Choosing moments to bound the energy of a seven-site cluster with 13 bonds in the Hubbard model

The seven sites have one orbital each, and the 13 bonds are 1–2–…–7, 1–3, 1–4, 2–4, 2–5, 2–6, 4–6 and 5–7. The Hamiltonian is H = −t Σ hᵢⱼ + Σ εᵢnᵢ + U Σ nᵢ↑nᵢ↓, where hᵢⱼ = Σσ (c†ᵢσ cⱼσ + h.c.) hops along a bond. Here t = −1 and U = 3, so energies are in units of |t|. The site energy εᵢ is −3 on site 7, and 0 elsewhere.

E₀ is the lowest energy of this finite lattice model with four electrons. Which of 11 families of constraints raise a lower bound on it most cheaply?

Bounds are rounded outwards (lower ones down, upper ones up). Unless stated otherwise, gaps and percentages come from the printed numbers.

The one-electron levels are −3.573, −1.567, −1 (three times), 1.235 and 3.906, so four free electrons close a shell below a gap of 0.567, at a total of −10.28. With the interaction, the best determinant found, with Sᶻ = 1, gives E₀ ≤ −7.7777, and a Lanczos vector of spin 1 over 441 determinants gives E₀ ≤ −7.9853. Their difference, 0.2076, serves as the correlation energy.

A ground state makes the matrix ⟨A†B⟩ positive semidefinite for A, B in any list of operators, and has ⟨A†(Σnᵢ − 4)⟩ = 0, so the least ⟨H⟩ under these conditions is a lower bound. The first list has 1, cᵢσ, nᵢ, nᵢ↑nᵢ↓, cᵢ↑cᵢ↓, the spins Sᵢ and their adjoints. Averaging over spin rotations and the eight permutations of the sites that preserve H leaves 68 unknown moments, and the bound is −8.6920. No state has the optimal moments found. They make site 7 empty, single and double with probabilities p₀ = 0.000, p₁ = 1.000 and p₂ = 0.000, for which Cauchy–Schwarz limits √(⟨h₅₇⟩² + ⟨h₆₇⟩²) to √(8p₁)(√p₀ + √p₂) = 0.00, yet they have √(0.907² + 0.907²) = 1.28.

At site 1 the equations of motion are
  [c₁↑, H] = c₂↑ + c₃↑ + c₄↑ + 3n₁↓c₁↑,
  [n₁↓c₁↑, H] = 3n₁↓c₁↑ + (n₁↓c₂↑ − S⁻₁c₂↓ + c†₂↓c₁↑c₁↓) + (n₁↓c₃↑ − S⁻₁c₃↓ + c†₃↓c₁↑c₁↓) + (n₁↓c₄↑ − S⁻₁c₄↓ + c†₄↓c₁↑c₁↓).
They suggest some of these 11 candidates, each taken together with adjoints, spin-rotated images and i ↔ j:
- Hubbard operators: nᵢ↓cᵢ↑ on the 7 sites
- hops: Σσ c†ᵢσ cⱼσ on the 13 bonds
- singlet pairs: cᵢ↑cⱼ↓ − cᵢ↓cⱼ↑ on the 13 bonds
- spin-dressed electrons: Sᶻᵢcⱼ↑ + S⁻ᵢcⱼ↓ on the 13 bonds
- charge-dressed electrons: nᵢcⱼ↑ on the 13 bonds
- pair-dressed holes: c†ⱼ↓cᵢ↑cᵢ↓ on the 13 bonds
- spin-dressed Hubbard operators: Sᶻᵢ(nⱼ↓ − ½)cⱼ↑ + S⁻ᵢ(nⱼ↑ − ½)cⱼ↓ on the 13 bonds
- distant charge dressings: nᵢcₖ↑ on the 6 pairs i, k two bonds apart
- distant pair dressings: c†ₖ↓cᵢ↑cᵢ↓ on the 6 pairs i, k two bonds apart
- three-site density matrices: ρ ⪰ 0 on the 21 connected triples
- stationarity conditions: ⟨[H, A†B]⟩ = 0, true of any eigenstate, for A and B of the form cᵢ↑ or nᵢ↓cᵢ↑

Each round tries every candidate left. The table gives the share of the remaining gap that it closes, and in brackets the moments that it adds. Of those that close at least 2% and a third of the round's largest share, the best per added moment is kept. A row ends when its family is kept. We stop after six rounds. Figures for sets whose bounds aren't printed use unrounded values.

candidate | round 1 | round 2 | round 3 | round 4 | round 5 | round 6
Hubbard operators | 48% (24)
hops | 15% (90) | 4% (81) | 12% (61) | 1% (45) | 1% (33) | 1% (21)
singlet pairs | 15% (53) | 7% (44) | 0.1% (44) | 1% (32) | 0.2% (32) | 3% (18)
spin-dressed electrons | 0% (111) | 67% (112)
charge-dressed electrons | 16% (104) | 24% (105) | 33% (145)
pair-dressed holes | 18% (98) | 12% (120) | 14% (152) | 14% (192) | 18% (218) | 23% (159)
spin-dressed Hubbard operators | 0% (119) | 31% (112) | 22% (158) | 11% (226) | 12% (252) | 20% (179)
distant charge dressings | 4% (36) | 8% (44) | 10% (90) | 11% (82)
distant pair dressings | 3% (34) | 3% (44) | 3% (76) | 5% (114) | 7% (113) | 5% (99)
three-site density matrices | 31% (367) | 42% (346) | 32% (279) | 19% (225) | 26% (221)
stationarity conditions | 0% (27) | 10% (21) | 5% (21) | 3% (21) | 3% (21) | 10% (8)

round | added | moments | largest block | seconds for the kept set | E₀ ≥ | gap/correlation energy
1 | Hubbard operators | 92 | 8 | 0.05 | −8.3554 | 178%
2 | spin-dressed electrons | 204 | 17 | 0.1 | −8.1088 | 59%
3 | charge-dressed electrons | 349 | 26 | 0.3 | −8.0686 | 40%
4 | distant charge dressings | 431 | 28 | 0.3 | −8.0593 | 36%
5 | three-site density matrices | 652 | 28 | 0.6 | −8.0401 | 26%
6 | stationarity conditions | 660 | 28 | 0.5 | −8.0347 | 24%

The spin-dressed electrons work together with the Hubbard operators: they raise the bound by under 0.001 in round 1, but by 0.2466 in round 2. Once the spin-dressed electrons are in, the gain from three-site density matrices falls from 0.157 to 0.039. Leaving one family out of the final set multiplies its gap by 3.5 (Hubbard operators), 2.8 (spin-dressed electrons), 1.47 (charge-dressed electrons), 1.22 (distant charge dressings), 1.46 (three-site density matrices) and 1.11 (stationarity conditions).

Here are some uncertified moments of the optima found, beside the symmetry-averaged trial state's. Spin correlations are left out where the energy needn't fix them yet.

moment | round 1 | round 2 | round 6 | trial state
⟨n₁⟩ | 0.601 | 0.679 | 0.660 | 0.687
⟨n₂⟩ | 0.457 | 0.406 | 0.416 | 0.400
⟨n₅⟩ | 0.407 | 0.344 | 0.341 | 0.311
⟨n₇⟩ | 1.067 | 1.142 | 1.167 | 1.203
⟨n₁↑n₁↓⟩ | 0.003 | 0.005 | 0.006 | 0.011
⟨n₂↑n₂↓⟩ | 0.006 | 0.008 | 0.008 | 0.008
⟨n₅↑n₅↓⟩ | 0.007 | 0.007 | 0.007 | 0.007
⟨n₇↑n₇↓⟩ | 0.102 | 0.195 | 0.218 | 0.250
⟨h₁₂⟩ | −0.496 | −0.484 | −0.483 | −0.500
⟨h₁₃⟩ | −0.482 | −0.652 | −0.594 | −0.625
⟨h₂₄⟩ | 0.498 | 0.586 | 0.559 | 0.680
⟨h₂₅⟩ | −0.569 | −0.557 | −0.550 | −0.571
⟨h₅₆⟩ | 0.336 | 0.439 | 0.461 | 0.574
⟨S₁·S₂⟩ | – | 0.001 | 0.004 | −0.007
⟨S₁·S₃⟩ | – | 0.056 | 0.064 | 0.085
⟨S₂·S₄⟩ | – | −0.091 | −0.078 | −0.101
⟨S₂·S₅⟩ | – | −0.038 | −0.032 | −0.036

The mean occupations per one-electron orbital, each rounded on its own, are:

level | round 1 | round 2 | round 6 | trial state
−3.573 | 1.622 | 1.653 | 1.655 | 1.679
−1.567 | 1.077 | 1.082 | 1.112 | 1.193
−1.000 | 0.430 | 0.414 | 0.401 | 0.361
1.235 | 0.010 | 0.020 | 0.029 | 0.042
3.906 | 0.001 | 0.002 | 0.001 | 0.002

With the multipliers checked in interval arithmetic, the families kept give −8.0347 ≤ E₀ ≤ −7.9853. For other values of U, here is the bracket with the first list and Hubbard operators, and the share of it that one more family closes.

U | −8 | −2 | 1 | 2 | 4 | 8 | 16
E₀ ≤ | −23.547 | −12.915 | −9.284 | −8.441 | −7.752 | −7.462 | −7.369
E₀ ≥ | −23.871 | −13.131 | −9.317 | −8.563 | −8.243 | −8.025 | −7.892
hops | 0% | 0% | 0% | 1% | 3% | 3% | 3%
singlet pairs | 0% | 0% | 0% | 6% | 5% | 3% | 3%
spin-dressed electrons | 54% | 49% | 74% | 60% | 64% | 61% | 59%
charge-dressed electrons | 86% | 75% | 69% | 42% | 21% | 21% | 25%
pair-dressed holes | 32% | 39% | 16% | 10% | 9% | 5% | 3%
spin-dressed Hubbard operators | 16% | 38% | 36% | 30% | 32% | 40% | 48%
distant charge dressings | 3% | 11% | 7% | 18% | 6% | 4% | 3%
distant pair dressings | 2% | 5% | 9% | 11% | 3% | 2% | 1%
three-site density matrices | 86% | 80% | 47% | 47% | 35% | 30% | 30%
stationarity conditions | 9% | 2% | 9% | 14% | 8% | 7% | 6%